The ⁷P terms of h⁶ with a reversed quadrupole force: a test of Hund's second rule by pair counting

Six electrons occupy the 22 states of one l = 5 shell, without spin–orbit coupling. With n_λ the number of pairs of orbital angular momentum λ,
H = 100 n₀ − 84 n₁ − 49 n₂ − 72 n₃ − 14 n₄ − 6 n₅ + 49 n₆ + 41 n₇ + 59 n₈ − 18 n₉ − 39 n₁₀,
scaled and rounded from Coulomb repulsion on a sphere's surface, with the monopole part dropped and the quadrupole part reversed. Bound E, the lowest of the two ⁷P terms, and compare it with the term that Hund's rules pick.

Bounds are rounded outwards (lower ones down, upper ones up), the certificate's collected terms down, and the distance to Hund's term down. Gaps and percentages come from the printed numbers.

Hund's term ⁷U occurs once and contains the determinant with m = 5, 4, 3, 2, 1, 0 up. That has n₁ = 3/11, n₃ ≈ 1.04, n₅ = 7/3, n₇ ≈ 4.25 and n₉ ≈ 7.10, so, from the unrounded numbers, E(⁷U) ≈ −65.56.

Minimizing ⟨H⟩ over mean n_λ ≥ 0, under conditions that every state obeys, bounds E from below. Of the 15 pairs, spin 3 makes Y = n₁ + n₃ + n₅ + n₇ + n₉ = S(S + 1)/2 + 3·6·4/8 = 15 triplets. L = 1 fixes X = 2 n₁ + 6 n₂ + 12 n₃ + 20 n₄ + 30 n₅ + 42 n₆ + 56 n₇ + 72 n₈ + 90 n₉ + 110 n₁₀ at 2 + 6·4·30 = 722. So E ≥ −741.0, at n₁ = 157/22 and n₉ = 173/22. The squares of the charge and spin multipoles of rank k ≤ 10 can't be negative: G_k = 6 + 2 Σ R_k n_λ ≥ 0 and G′_k = 18 + 2 (Σ_(λ odd) − 3 Σ_(λ even)) R_k n_λ ≥ 0, with the 6j symbol R_k = 11(−1)^λ{5 5 λ; 5 5 k}. With v particles unpaired (the seniority), the quasi-spin Casimir gives n₀ = (6 − v)(18 − v)/44. Only v = 6 occurs here, so n₀ = 0.

Each step imposes the violated condition that raises the bound most. Bounds come from the unrounded minima.
1. G₃ = 6 − (2730 n₀ + 2184 n₁ + 1232 n₂ + 129 n₃ − 805 n₄ − 1260 n₅ − 1036 n₆ − 168 n₇ + 924 n₈ + 1260 n₉ − 900 n₁₀)/1365 is −12.7 there. Imposing G₃ ≥ 0 gives E ≥ −652.8, at n₃ ≈ 7.303, n₅ ≈ 0.9721 and n₉ ≈ 6.724. In its place, G₁₀ (which was −5.9) would give −708.6, G₅ (which was −5.7) would give −727.4 and G′₃ (which was −0.68) would give −738.9.
2. G₄ = 6 + (234 n₀ + 156 n₁ + 36 n₂ − 69 n₃ − 107 n₄ − 60 n₅ + 36 n₆ + 96 n₇ + 36 n₈ − 108 n₉ + 36 n₁₀)/117 is −5.01 there. Imposing G₄ ≥ 0 gives E ≥ −493.4, at n₁ ≈ 2.40, n₃ ≈ 2.13, n₅ ≈ 4.18 and n₉ ≈ 6.29. In its place, G₉ (which was −1.3) would give −613.5 and G₆ (which was −0.50) would give −642.8.
Now all 20 hold. For a certificate, subtract the conditions with rounded multipliers, collect terms, and give all 15 pairs the lowest coefficient:
H ≥ H − 40.244 G₃ − 31.795 G₄ − 148.93 (Y − 15) − 1.2557 (X − 722)
≥ 2708.331 + 116.898 n₀ − 213.445 n₁ − 29.995 n₂ − 213.445 n₃ − 33.771 n₄ − 213.445 n₅ − 44.067 n₆ − 209.291 n₇ − 13.952 n₈ − 213.446 n₉ − 213.445 n₁₀
≥ 2708.331 − 15·213.446 ≥ −493.4.

The best ⁷P vector in 32 determinants, with n_λ ≈ 0, 1.03, 0, 3.51, 0, 2.51, 0, 3.31, 0, 4.64, 0, gives E ≤ −302.6. Its excess of 190.8 over −493.4 comes from the certificate's terms (multiplier times value in the unrounded state), led by 40.244·2.46 for G₃ (52%), 31.795·2.45 for G₄ (41%) and 4.155·3.31 for n₇ (7%). The linear program (5 ms) leaves a gap of 81% of 237.0, that vector's distance to ⁷U. For O cubic in the fermion operators, O†O + OO† ≥ 0 has no three-body part. These T1 and T2 conditions (0.2 s) raise the bound to −390.5 (gap 37%).
So −325.0 ≤ E − E(⁷U) ≤ −237.0, with the lower bound from the run with T1 and T2, whose own certificate isn't printed. The trial state proves that ⁷U isn't the ground term.

Lower and upper bounds on the lowest term of each of these types, measured from ⁷U:
term | how many | linear program | + T1, T2 | at most
⁷P | 2 | −427.9 | −325.0 | −237.0
⁷D | 1 | −422.9 | −321.6 | −112.4
⁷F | 4 | −415.1 | −316.3 | −249.2
⁷G | 2 | −404.7 | −308.8 | −233.7
⁷H | 4 | −391.7 | −298.0 | −239.1
⁷I | 3 | −376.1 | −283.2 | −204.2
⁷K | 4 | −357.9 | −265.9 | −208.6
⁷L | 2 | −337.1 | −246.1 | −148.0
⁷M | 3 | −313.7 | −223.9 | −182.8